H₄³⁺ as an even chain: a two-sided bound from Temple's inequality, with the next level bounded by Sturmians

An electron moves around these fixed nuclei, with positions (x, y, z) in bohr:
  1: charge 1 at (0, 0, −1.5)
  2: charge 1 at (0, 0, −0.5)
  3: charge 1 at (0, 0, 0.5)
  4: charge 1 at (0, 0, 1.5)
E is the ground-state energy. In atomic units, without the constant repulsion between the nuclei, H = −∇²/2 + V, where V is the sum over the nuclei of −(charge)/(distance from the nucleus). Write Δ for ∇².
A variational calculation with many Gaussians gives E ≈ −2.8511 (computed). It guides the search, but the proof does not rely on it. The task is to bound E from both sides, without a basis set. Proved bounds are rounded outwards at each step, and the window comes from the printed bounds.

Let E₁ be the next level among states that are even in x, y and z, as the lowest one is. On these states (H − E)(H − E₁) ≥ 0, as no level lies between. For a trial state with mean ⟨H⟩ < E₁ and variance σ² = ⟨H²⟩ − ⟨H⟩², that gives
  ⟨H⟩ − σ²/(E₁ − ⟨H⟩) ≤ E ≤ ⟨H⟩ (Temple's inequality).
E₁ may be replaced by a proved lower bound that is still above ⟨H⟩, but not by a variational estimate, which is too high. So first bound E₁ from below.

Let T = (k² − ∇²)/2. By the Birman–Schwinger principle, H has as many levels below −k²/2 as −kT⁻¹V has eigenvalues above k. For one nucleus of charge Z, that operator's eigenvalues are Z/n, and its eigenfunctions are the Sturmians of shell n, which are hydrogen-like orbitals that all have the exponent k. Keep the shells n ≤ N on each nucleus, and raise its other eigenvalues to Z/(N + 1). In the inner product ⟨f|T|g⟩, that gives
  −kT⁻¹V ≤ C + F,
where the number C is the sum of Z/(N + 1) over the nuclei, and F is the sum of Z(1/n − 1/(N + 1)) times the projection on each shell that is kept. F has finite rank, so its eigenvalues are those of a small matrix of the Sturmians' overlaps. These are polynomials times exponentials, such as (1 + kR) exp(−kR) for two 1s Sturmians a distance R apart. If C plus F's second largest eigenvalue on these states is at most k, then E₁ ≥ −k²/2. Each step tries one more shell on each group of nuclei, up to N = 3, and keeps the best if it gains enough. Here are the smallest such k, rounded up, as shells are added, where N is listed for the groups of nuclei {1, 4} and {2, 3}:
  N | size of the matrix | C | k | F's two largest eigenvalues | −k²/2, rounded down
  1, 1 | 2 | 2.000 | 2.39 | 0.774, 0.384 | −2.86
  2, 1 | 4 | 1.667 | 2.17 | 0.981, 0.499 | −2.36
  1, 2 | 4 | 1.667 | 2.16 | 1.082, 0.487 | −2.34 (kept)
  2, 2 | 6 | 1.333 | 1.93 | 1.335, 0.588 | −1.87 (kept)
  1, 3 | 8 | 1.500 | 2.09 | 1.260, 0.585 | −2.19
  3, 2 | 10 | 1.167 | 1.82 | 1.525, 0.650 | −1.66 (kept)
  2, 3 | 10 | 1.167 | 1.86 | 1.527, 0.685 | −1.73
  3, 3 | 14 | 1.000 | 1.75 | 1.723, 0.747 | −1.54 (kept)
At k = 1.75, the condition was verified in interval arithmetic, which proves E₁ ≥ −1.54.

Terms that are alike share a coefficient, and are written as sums:
  Σ is over all the nuclei
  Σ_A is over nuclei 1 and 4
  Σ_B is over nuclei 2 and 3
  Σ_K is over the pairs (1, 2) and (4, 3), 1.0 apart
  Σ_L is over the pair (2, 3), 1.0 apart
Inside a sum, a is the electron's distance from the first nucleus and b from the second. So |∇a| = 1 and Δa = 2/a, and c = ∇a·∇b is the cosine of the angle between the directions to the two nuclei. Also r² = x² + y² + z².

Now take ψ = P, with P a combination of Slater-like functions, so that Hψ = VP − ΔP/2. The variance is the mean square of Hψ/ψ − ⟨H⟩, the deviation of the local energy. The tables of regions show where that is large, but do not steer the search. Each round scans a fixed list of functions, with exponents and constants sized from the variational calculation, skipping any that are nearly combinations of those in use. Of the candidates that do not raise ⟨H⟩ too far, it keeps the one that gives the least σ². The others shown are sampled afterwards, favouring a low σ² or ⟨H⟩ but leaving out near-ties with the one kept. These rounds are only computed, and the last state is then treated rigorously.

Using the computed E, draw an exponent at random near 0.9√(−2E), and round it. Start with equal orbitals on all the nuclei, P = Σ(exp(−2.1a)).
Then ⟨H⟩ ≈ −2.68 and σ² ≈ 1.7. Temple's correction is about 1.7/1.1 ≈ 1.5.

Round 1. The variance comes from these regions:
  region | probability | share of σ² | mean deviation there
  within 0.3 of nucleus 1 or 4 | 5% | 55% | 3.1
  within 0.3 of nucleus 2 or 3 | 6% | 29% | 1.4
  in between | 88% | 16% | −0.3
  over 2 from every nucleus | 1% | under 0.5% | −0.13
Some of the candidates have these Laplacians:
  f = Σ_K((a + b) exp(−1.05a − 1.05b)), Δf = Σ_K((2/a − 2.1(a + b)/a + 2/b − 2.1(a + b)/b − 4.2(1 + c) + 2.205(1 + c)(a + b)) exp(−1.05a − 1.05b)).
  f = exp(−2.1√(1 + r²)), Δf = (4.41r²/(1 + r²) + 2.1r²/((1 + r²)√(1 + r²)) − 6.3/√(1 + r²)) exp(−2.1√(1 + r²)).
  f = Σ_B(exp(−2.1a)), Δf = Σ_B((4.41 − 4.2/a) exp(−2.1a)).
With the coefficients that minimize σ² for each of the 81 candidates, the results include:
  function | its coefficient | ⟨H⟩ | σ²
  Σ_K((a + b) exp(−1.05a − 1.05b)) | 1.6 | −2.718 | 0.265
  exp(−2.1√(1 + r²)) | 11 | −2.830 | 0.203
  Σ_B(exp(−2.1a)) | 0.81 | −2.773 | 1.48
Keep exp(−2.1√(1 + r²)). Rounded, P = Σ(exp(−2.1a)) + 10 exp(−2.1√(1 + r²)).
Then ⟨H⟩ ≈ −2.83 and σ² ≈ 0.20. Temple's correction is about 0.20/1.3 ≈ 0.15.

Round 2. The variance comes from these regions:
  region | probability | share of σ² | mean deviation there
  within 0.3 of nucleus 1 or 4 | 2% | 51% | 1.4
  within 0.3 of nucleus 2 or 3 | 6% | 14% | −0.6
  in between | 91% | 35% | 0.01
  over 2 from every nucleus | 1% | under 0.5% | 0.17
Some of the candidates have these Laplacians:
  f = Σ_K((a² − b²) exp(−3a)), Δf = Σ_K((−18a + 6b²/a + 9a² − 9b² + 12bc) exp(−3a)).
  f = Σ_K(exp(−1.05a − 2.1b)), Δf = Σ_K((−2.1/a − 4.2/b + 1.1025(5 + 4c)) exp(−1.05a − 2.1b)).
  f = z² exp(−2.1√(2 + r²))/(2 + r²), Δf = (2/(2 + r²) − 14.7z²/((2 + r²)√(2 + r²)) − 14z²/(2 + r²)² + 4.41r²z²/(2 + r²)² + 10.5r²z²/((2 + r²)²√(2 + r²)) + 8r²z²/(2 + r²)³) exp(−2.1√(2 + r²)).
  f = Σ_A(exp(−2.1a)/(3 + a)), Δf = Σ_A((−4.2/(a(3 + a)) + 4.41/(3 + a) − 2/(a(3 + a)²) + 4.2/(3 + a)² + 2/(3 + a)³) exp(−2.1a)).
  f = Σ_L(exp(−2.1a − 1.05b) + exp(−1.05a − 2.1b)), Δf = Σ_L((−4.2/a − 2.1/b + 1.1025(5 + 4c)) exp(−2.1a − 1.05b) + (−2.1/a − 4.2/b + 1.1025(5 + 4c)) exp(−1.05a − 2.1b)).
  f = Σ_K((a − b) exp(−2.1a)), Δf = Σ_K((2/a − 4.2(a − b)/a − 2/b + 4.2(c − 1) + 4.41(a − b)) exp(−2.1a)).
With the coefficients that minimize σ² for each of the 80 candidates, the results include:
  function | its coefficient | ⟨H⟩ | σ²
  Σ_K((a² − b²) exp(−3a)) | 0.37 | −2.8460 | 0.0459
  Σ_K(exp(−1.05a − 2.1b)) | 4.1 | −2.8431 | 0.0571
  z² exp(−2.1√(2 + r²))/(2 + r²) | 32 | −2.8252 | 0.114
  Σ_A(exp(−2.1a)/(3 + a)) | −1.6 | −2.8378 | 0.0638
  Σ_L(exp(−2.1a − 1.05b) + exp(−1.05a − 2.1b)) | 1.1 | −2.8276 | 0.161
  Σ_K((a − b) exp(−2.1a)) | 0.42 | −2.8478 | 0.0221
Keep Σ_K((a − b) exp(−2.1a)). Rounded, P = Σ(exp(−2.1a)) + 6.5 exp(−2.1√(1 + r²)) + 0.4 Σ_K((a − b) exp(−2.1a)).
Then ⟨H⟩ ≈ −2.848 and σ² ≈ 0.022. Temple's correction is about 0.022/1.3 ≈ 0.017.

Round 3. The variance comes from these regions:
  region | probability | share of σ² | mean deviation there
  within 0.3 of nucleus 1 or 4 | 1% | 4% | 0.16
  within 0.3 of nucleus 2 or 3 | 7% | 32% | −0.12
  in between | 91% | 62% | within ±0.005
  over 2 from every nucleus | 1% | 2% | 0.17
Some of the candidates have these Laplacians:
  f = Σ_L(ab exp(−1.05a − 1.05b)), Δf = Σ_L((2a/b + 2b/a − 2.1a(2 + c) − 2.1b(2 + c) + 2c + 2.205ab(1 + c)) exp(−1.05a − 1.05b)).
  f = Σ_B(exp(−6a)), Δf = Σ_B((36 − 12/a) exp(−6a)).
  f = Σ_K(exp(−1.05a − 1.05b)), Δf = Σ_K((−2.1/a − 2.1/b + 2.205(1 + c)) exp(−1.05a − 1.05b)).
  f = Σ_B(a exp(−3a)), Δf = Σ_B((2/a − 12 + 9a) exp(−3a)).
  f = Σ_L((a + b) exp(−1.05a − 1.05b)), Δf = Σ_L((2/a − 2.1(a + b)/a + 2/b − 2.1(a + b)/b − 4.2(1 + c) + 2.205(1 + c)(a + b)) exp(−1.05a − 1.05b)).
  f = Σ_K((b − a) exp(−2.1b)), Δf = Σ_K((−2/a + 2/b − 4.2(b − a)/b + 4.2(c − 1) + 4.41(b − a)) exp(−2.1b)).
With the coefficients that minimize σ² for each of the 79 candidates, the results include:
  function | its coefficient | ⟨H⟩ | σ²
  Σ_L(ab exp(−1.05a − 1.05b)) | −0.11 | −2.8483 | 0.0215
  Σ_B(exp(−6a)) | −0.084 | −2.8497 | 0.00986
  Σ_K(exp(−1.05a − 1.05b)) | 0.43 | −2.8484 | 0.0175
  Σ_B(a exp(−3a)) | 0.43 | −2.8504 | 0.00667
  Σ_L((a + b) exp(−1.05a − 1.05b)) | no gain (meaning under about 1%)
  Σ_K((b − a) exp(−2.1b)) | 0.079 | −2.8484 | 0.0179
Keep Σ_B(a exp(−3a)). Rounded, P = Σ(exp(−2.1a)) + 4.3 exp(−2.1√(1 + r²)) + 0.42 Σ_K((a − b) exp(−2.1a)) + 0.43 Σ_B(a exp(−3a)).
Then ⟨H⟩ ≈ −2.8503 and σ² ≈ 0.0067. Temple's correction is about 0.0067/1.3 ≈ 0.0052.

Round 4. The variance comes from these regions:
  region | probability | share of σ² | mean deviation there
  within 0.3 of nucleus 1 or 4 | 1% | 32% | 0.24
  within 0.3 of nucleus 2 or 3 | 7% | 16% | −0.04
  in between | 91% | 50% | within ±0.005
  over 2 from every nucleus | 1% | 2% | 0.11
Some of the candidates have these Laplacians:
  f = Σ_K(ab exp(−1.05a − 1.05b)), Δf = Σ_K((2a/b + 2b/a − 2.1a(2 + c) − 2.1b(2 + c) + 2c + 2.205ab(1 + c)) exp(−1.05a − 1.05b)).
  f = r² exp(−2.1√(2 + r²)), Δf = (6 + 4.41r⁴/(2 + r²) + 2.1r⁴/((2 + r²)√(2 + r²)) − 14.7r²/√(2 + r²)) exp(−2.1√(2 + r²)).
  f = Σ_K((b² − a²) exp(−6b)), Δf = Σ_K((12a²/b − 36b − 36a² + 24ac + 36b²) exp(−6b)).
  f = Σ_A(exp(−3a)), Δf = Σ_A((9 − 6/a) exp(−3a)).
With the coefficients that minimize σ² for each of the 78 candidates, the results include:
  function | its coefficient | ⟨H⟩ | σ²
  Σ_K(ab exp(−1.05a − 1.05b)) | −0.028 | −2.8506 | 0.00651
  Σ_B(exp(−6a)) | 0.16 | −2.8508 | 0.00468
  r² exp(−2.1√(2 + r²)) | −0.12 | −2.8506 | 0.00650
  Σ_K((b² − a²) exp(−6b)) | −0.090 | −2.8508 | 0.00403
  Σ_A(exp(−3a)) | −0.063 | −2.8502 | 0.00619
  Σ_L(exp(−2.1b)/(3 + a) + exp(−2.1a)/(3 + b)) | 0.56 | −2.8507 | 0.00462
  Σ_L(exp(−2.1b)/(1 + a) + exp(−2.1a)/(1 + b)) | 0.20 | −2.8507 | 0.00457
Keep Σ_K((b² − a²) exp(−6b)). Rounded, P = Σ(exp(−2.1a)) + 4 exp(−2.1√(1 + r²)) + 0.42 Σ_K((a − b) exp(−2.1a)) + 0.85 Σ_B(a exp(−3a)) − 0.09 Σ_K((b² − a²) exp(−6b)).
Then ⟨H⟩ ≈ −2.8508 and σ² ≈ 0.0041. Temple's correction is about 0.0041/1.3 ≈ 0.0032.

Round 5. The variance comes from these regions:
  region | probability | share of σ² | mean deviation there
  within 0.3 of nucleus 1 or 4 | 1% | 41% | 0.16
  within 0.3 of nucleus 2 or 3 | 7% | 10% | −0.04
  in between | 91% | 47% | −0.001
  over 2 from every nucleus | 1% | 2% | 0.07
Some of the candidates have these Laplacians:
  f = Σ_A(a² exp(−6a)), Δf = Σ_A((6 − 36a + 36a²) exp(−6a)).
  f = Σ_K((b² − a²) exp(−3b)), Δf = Σ_K((6a²/b − 18b − 9a² + 12ac + 9b²) exp(−3b)).
  f = Σ_K((a² − b²) exp(−6a)), Δf = Σ_K((−36a + 12b²/a + 36a² − 36b² + 24bc) exp(−6a)).
  f = Σ_K((a − b)² exp(−1.05a − 1.05b)), Δf = Σ_K((4(a − b)/a − 2.1(a − b)²/a − 4(a − b)/b − 2.1(a − b)²/b + 4(1 − c) + 2.205(1 + c)(a − b)²) exp(−1.05a − 1.05b)).
  f = Σ_B(a² exp(−6a)), Δf = Σ_B((6 − 36a + 36a²) exp(−6a)).
  f = Σ_K(exp(−0.42a − 1.68b)), Δf = Σ_K((−0.84/a − 3.36/b + 0.1764(17 + 8c)) exp(−0.42a − 1.68b)).
  f = Σ_K(exp(−2.1b)/(3 + a)), Δf = Σ_K((−4.2/(b(3 + a)) + 4.41/(3 + a) − 2/(a(3 + a)²) + 4.2c/(3 + a)² + 2/(3 + a)³) exp(−2.1b)).
With the coefficients that minimize σ² for each of the 77 candidates, the results include:
  function | its coefficient | ⟨H⟩ | σ²
  Σ_A(a² exp(−6a)) | −0.22 | −2.85085 | 0.00389
  Σ_K((b² − a²) exp(−3b)) | no gain
  Σ_K((a² − b²) exp(−6a)) | −0.035 | −2.85093 | 0.00279
  Σ_K((a − b)² exp(−1.05a − 1.05b)) | no gain
  Σ_B(a² exp(−6a)) | no gain
  Σ_K(exp(−0.42a − 1.68b)) | 0.41 | −2.85090 | 0.00237
  Σ_K(exp(−2.1b)/(3 + a)) | 0.58 | −2.85082 | 0.00292
Keep Σ_K(exp(−0.42a − 1.68b)). Rounded, P = Σ(exp(−2.1a)) + 4.8 exp(−2.1√(1 + r²)) + 0.37 Σ_K((a − b) exp(−2.1a)) + 1.06 Σ_B(a exp(−3a)) − 0.12 Σ_K((b² − a²) exp(−6b)) + 0.4 Σ_K(exp(−0.42a − 1.68b)).
Then ⟨H⟩ ≈ −2.8509 and σ² ≈ 0.0024. Temple's correction is about 0.0024/1.3 ≈ 0.0018.

Round 6. The variance comes from these regions:
  region | probability | share of σ² | mean deviation there
  within 0.3 of nucleus 1 or 4 | 1% | 14% | 0.06
  within 0.3 of nucleus 2 or 3 | 7% | 12% | within ±0.005
  in between | 91% | 72% | −0.001
  over 2 from every nucleus | 1% | 2% | 0.07
Some of the candidates have these Laplacians:
  f = z² exp(−3√(1 + r²)), Δf = (2 + 9r²z²/(1 + r²) + 3r²z²/((1 + r²)√(1 + r²)) − 21z²/√(1 + r²)) exp(−3√(1 + r²)).
  f = Σ_L((a − b) exp(−2.1a) + (b − a) exp(−2.1b)), Δf = Σ_L((2/a − 4.2(a − b)/a − 2/b + 4.2(c − 1) + 4.41(a − b)) exp(−2.1a) + (−2/a + 2/b − 4.2(b − a)/b + 4.2(c − 1) + 4.41(b − a)) exp(−2.1b)).
  f = Σ_L(exp(−1.05a − 1.05b)/(a + b)), Δf = Σ_L((−2.1/(a(a + b)) − 2.1/(b(a + b)) + 2.205(1 + c)/(a + b) − 2/(a(a + b)²) − 2/(b(a + b)²) + 4.2(1 + c)/(a + b)² + 4(1 + c)/(a + b)³) exp(−1.05a − 1.05b)).
  f = Σ_K(ab exp(−1.5a − 1.5b)), Δf = Σ_K((2a/b + 2b/a − 6a − 6b + 2c + 4.5ab − 3ac − 3bc + 4.5abc) exp(−1.5a − 1.5b)).
  f = Σ_B(a exp(−6a)), Δf = Σ_B((2/a − 24 + 36a) exp(−6a)).
  f = exp(−2.1√(2 + r²)), Δf = (4.41r²/(2 + r²) + 2.1r²/((2 + r²)√(2 + r²)) − 6.3/√(2 + r²)) exp(−2.1√(2 + r²)).
With the coefficients that minimize σ² for each of the 76 candidates, the results include:
  function | its coefficient | ⟨H⟩ | σ²
  Σ_L((a + b) exp(−1.05a − 1.05b)) | −0.054 | −2.85087 | 0.00232
  z² exp(−3√(1 + r²)) | 1.4 | −2.85095 | 0.00208
  Σ_L((a − b) exp(−2.1a) + (b − a) exp(−2.1b)) | 0.23 | −2.85087 | 0.00161
  Σ_L(exp(−1.05a − 1.05b)/(a + b)) | 0.12 | −2.85084 | 0.00193
  Σ_K(ab exp(−1.5a − 1.5b)) | 0.17 | −2.85091 | 0.00213
  Σ_B(a exp(−6a)) | no gain
  exp(−2.1√(2 + r²)) | no gain
Keep Σ_L((a − b) exp(−2.1a) + (b − a) exp(−2.1b)). Rounded, P = Σ(exp(−2.1a)) + 5 exp(−2.1√(1 + r²)) + 0.34 Σ_K((a − b) exp(−2.1a)) + 0.75 Σ_B(a exp(−3a)) − 0.095 Σ_K((b² − a²) exp(−6b)) + 1.2 Σ_K(exp(−0.42a − 1.68b)) + 0.23 Σ_L((a − b) exp(−2.1a) + (b − a) exp(−2.1b)).
Then ⟨H⟩ ≈ −2.8508 and σ² ≈ 0.0016. Temple's correction is about 0.0016/1.3 ≈ 0.0012.

Round 7. The variance comes from these regions:
  region | probability | share of σ² | mean deviation there
  within 0.3 of nucleus 1 or 4 | 1% | 10% | 0.01
  within 0.3 of nucleus 2 or 3 | 7% | 8% | 0.015
  in between | 91% | 77% | −0.002
  over 2 from every nucleus | 1% | 5% | 0.08
Some of the candidates have these Laplacians:
  f = Σ_K(exp(−2.1a − 1.05b)), Δf = Σ_K((−4.2/a − 2.1/b + 1.1025(5 + 4c)) exp(−2.1a − 1.05b)).
  f = z² exp(−3√(2 + r²)), Δf = (2 + 9r²z²/(2 + r²) + 3r²z²/((2 + r²)√(2 + r²)) − 21z²/√(2 + r²)) exp(−3√(2 + r²)).
  f = Σ_B(a² exp(−3a)), Δf = Σ_B((6 − 18a + 9a²) exp(−3a)).
With the coefficients that minimize σ² for each of the 75 candidates, the results include:
  function | its coefficient | ⟨H⟩ | σ²
  z² exp(−3√(1 + r²)) | 3.2 | −2.85096 | 7.54×10⁻⁴
  Σ_K(exp(−2.1a − 1.05b)) | −0.068 | −2.85087 | 0.00153
  z² exp(−3√(2 + r²)) | 6.5 | −2.85093 | 8.26×10⁻⁴
  Σ_B(a² exp(−3a)) | 0.34 | −2.85101 | 0.00111
  Σ_K(exp(−1.05a − 2.1b)) | −0.37 | −2.85090 | 0.00117
  Σ_B(a² exp(−6a)) | −0.35 | −2.85088 | 0.00153
Keep z² exp(−3√(1 + r²)). Rounded, P = Σ(exp(−2.1a)) + 5.5 exp(−2.1√(1 + r²)) + 0.31 Σ_K((a − b) exp(−2.1a)) + 0.44 Σ_B(a exp(−3a)) − 0.08 Σ_K((b² − a²) exp(−6b)) + 1.53 Σ_K(exp(−0.42a − 1.68b)) + 0.355 Σ_L((a − b) exp(−2.1a) + (b − a) exp(−2.1b)) + 3z² exp(−3√(1 + r²)).
Then ⟨H⟩ ≈ −2.85097 and σ² ≈ 7.8×10⁻⁴. Temple's correction is about 7.8×10⁻⁴/1.3 ≈ 6.0×10⁻⁴.
One more round still finds a gain, but only seven rounds were planned, so stop here.

For the last state kept, integration with interval arithmetic on boxes, with separate bounds at the nuclei and far away, gives −2.850992 ≤ ⟨H⟩ ≤ −2.850943 and σ² ≤ 7.79×10⁻⁴. Temple's correction is at most 7.79×10⁻⁴/1.31 ≤ 5.95×10⁻⁴, which proves −2.851587 ≤ E ≤ −2.850943, a window of 6.4×10⁻⁴.